Ground state of 7 particles with the Yukawa repulsion exp(−0.5r)/r in a 3D harmonic trap

7 identical classical particles move in 3 dimensions, each with the energy U = ρ²/2 at distance ρ from the centre. Each of the 21 pairs adds v = exp(−0.5r)/r, with r the straight-line distance. Enclose the lowest energy E₀ over all configurations.

Bounds are rounded outwards (lower ones down, upper ones up). Gaps come from the printed bounds, and shares of the gap are rounded so that they add up.

The tangent in r² at r = 1.77 gives v ≥ 0.45293 − 0.070148r² (rounded outwards). As Σ_pairs r² ≤ 7 Σρ², each particle is left with U − 0.491036ρ² ≥ 0, and E₀ ≥ 9.511.

The best of 600 numerical descents (point group D5h), with its particles grouped by ρ, and with distances and energies from the unrounded positions:
particles | ρ | nearest r | ΣU | Σv within
7 | 1.15 to 1.19 | 1.4 to 1.65 | 4.8434 | 5.2868
The total, verified and rounded up, gives E₀ ≤ 10.131.

Let K(x, x′) = Σ_m K_m(ρ, ρ′) P_m(cos γ), with Legendre polynomials of the angle γ at the centre. If each K_m is a positive semidefinite form in a few functions of ρ, then Σ_ij K, with i = j included, is a sum of squares. Subtracting it and sharing the one-body terms among the pairs gives E₀ ≥ 21 min [v − 2K(x, x′) + W(x) + W(x′)] with W = [U − K(x, x)]/6. With functions adapted to the trial configuration above, a semidefinite program picks K at sampled positions, and the minimum is then bounded rigorously on small cells, and far out by the growth of U. Its dual, the relaxed optimum, is a pair distribution that no configuration need have. The table gives its (uncertified) particle count and mean ρ. Gaps are relative to 7a|v′(a)| = 4.22, with a = 1.40 the median nearest distance.
functions for m = 0, 1, … | relaxed optimum | lower bound | gap | seconds
2 1 | 7 at 1.14 | 9.594 | 13% | 6.4
3 1 1 1 | 7 at 1.13 | 9.939 | 4.5% | 7.0
4 2 1 1 1 | 7 at 1.17 | 10.085 | 1.1% | 7.4
4 3 2 2 1 1 1 | 7 at 1.18 | 10.089 | 1.0% | 8.9
5 3 3 2 2 2 1 1 1 | 7 at 1.18 | 10.090 | 0.97% | 6.9

A harmonic costs nothing on a thin shell where its own sum vanishes. On the trial's largest row, the unrounded angles give Σ_ij P_m(cos γ) = 0, 0.25, 0, 15.02, 12.3, 0.19, 5.64, 11.34 for m = 1 to 8. Of the best kernel's gap of 0.041 (with shares from unrounded values), 49% is the trial's Σ_ij K, led by m = 2 (38%) and m = 7 (11%). Passing from sampled positions to whole cells loses 2%, and the rest is pairs above the minimum.

In all, 10.090 ≤ E₀ ≤ 10.131, a gap of 0.97% against the tangent's 15%.